Hydrogen near a hard hyperbolic hollow

Let r₁ and r₂ be the distances from z = −1 and z = 1 on the axis. An electron is kept to r₁ − r₂ > 0.5, with ψ = 0 on the boundary and H = −½∇² − 1/r₂, in atomic units. Enclose E, the lowest level with L_z = 1, in the 3D continuum.

Bounds are rounded outwards (lower ones down, upper ones up), as are the least and greatest ratios before they are added. Gaps come from the printed numbers.

Removing the wall gives E ≥ −1/8.

With ξ, η = (r₁ ± r₂)/2 and ψ = (x + iy) f(ξ)g(η), 2r₁r₂(H − ε)ψ/ψ = α(ξ) + β(η), where
  αf = (1 − ξ²)f″ − 4ξf′ − (2εξ² + 2ξ)f,
  βg = (η² − 1)g″ + 4ηg′ + (2εη² − 2η)g.
For positive f and g that vanish at the wall, min α + min β ≥ 0 proves E ≥ ε, and max α + max β ≤ 0 proves E ≤ ε, since (H − ε)ψ/ψ then has one sign (Barta). Write ε = −p²/2. Put t = (ξ − 1)/(ξ + 1) in f and η = 1 − 0.75t in g, with derivatives in t from now on. The form f = e^(−pξ)(ξ + 1)^σ u(t), with σ = 1/p − 2, keeps α bounded. When a quotient's numerator and denominator are expanded in t^j(1 − t)^(n − j), it is a weighted mean of the ratios of their coefficients.

At p = 0.316:
  6241αu = −(6241t − 12482t² + 6241t³)u″ − (12482 − 5834.624t − 14536t²)u′ − (18506.174704 + 15732t)u,
  u = 5 + 4t,
  α = (−142458.87352 − 129346.202816t − 4784t²)/[6241(5 + 4t)],
  with ratios −142458.87352/31205 ≈ −4.5653, −414263.949856/87374 ≈ −4.7413, −276589.076336/56169 ≈ −4.9242.
  3βg = −(8t − 3t²)g″ − (16 − 12t)g′ − (6.299568 − 4.949352t + 0.168507t²)g, and a finite β needs g″(1) = −(4/5)g′(1),
  g = (1 − t)(93 − 31t + 4t² − t³) = 93 − 124t + 35t² − 5t³ + t⁴,
  β = (1398.140176 − 528.423656t + 151.700665t² − 52.679307t³ − 5.62338t⁴ + 0.168507t⁵)/[3(93 − 31t + 4t² − t³)],
  with ratios 1398.140176/279 ≈ 5.0113, 6462.277224/1302 ≈ 4.9633, 12019.407801/2430 ≈ 4.9463, 11213.282512/2265 ≈ 4.9507, 5221.126257/1053 ≈ 4.9583, 963.283005/195 ≈ 4.9399.
Since −4.925 + 4.939 > 0, E ≥ −0.04993.

At p = 0.312:
  1521αu = −(1521t − 3042t² + 1521t³)u″ − (3042 − 1274.208t − 3666t²)u′ − (4661.731776 + 4042t)u,
  u = 4 + 5t,
  α = (−33856.927104 − 33105.61888t − 1880t²)/[1521(4 + 5t)],
  with ratios −33856.927104/6084 ≈ −5.5649, −100819.473088/19773 ≈ −5.0988, −68842.545984/13689 ≈ −5.0290.
  3βg = −(8t − 3t²)g″ − (16 − 12t)g′ − (6.292032 − 4.938048t + 0.164268t²)g,
  g = (1 − t)(36 − 12t + t²) = 36 − 48t + 13t² − t³,
  β = (541.486848 − 178.725888t − 17.462256t² + 6.909264t³ − 0.164268t⁴)/[3(36 − 12t + t²)],
  with ratios 541.486848/108 ≈ 5.0138, 1987.221504/396 ≈ 5.0182, 2695.281168/543 ≈ 4.9637, 1601.75448/330 ≈ 4.8538, 352.0437/75 ≈ 4.6939.
Since −5.029 + 5.019 < 0, E ≤ −0.04867.

Polynomials fitted to flatten α and β do better, and are checked exactly. Numerical solutions guide the fits and each ε. The ranges are taken at ε ≈ E, and gaps are relative to the free level's binding 1/8.
degree | range of α | range of β | lower | upper | relative gap | seconds
2 | 2.7e-4 | 0.35 | −0.0508 | −0.0484 | 0.019 | 0.1
3 | 6.2e-6 | 0.11 | −0.04975 | −0.04908 | 0.0054 | 0.1
4 | 3.2e-7 | 0.014 | −0.049290 | −0.049206 | 6.7e-4 | 0.1
6 | 5.3e-9 | 2.9e-4 | −0.0492492 | −0.0492474 | 1.4e-5 | 0.2
8 | 1.6e-10 | 5.7e-6 | −0.049248286 | −0.049248251 | 2.8e-7 | 0.2
α and β approach the separation constants −4.967 and 4.967 (uncertified).

Scaling the wall and both foci together:
nucleus's z | lower | upper
0.7 | −0.04670 | −0.04669
0.9 | −0.04836 | −0.04835
1 | −0.04925 | −0.04924
1.4 | −0.05326 | −0.05325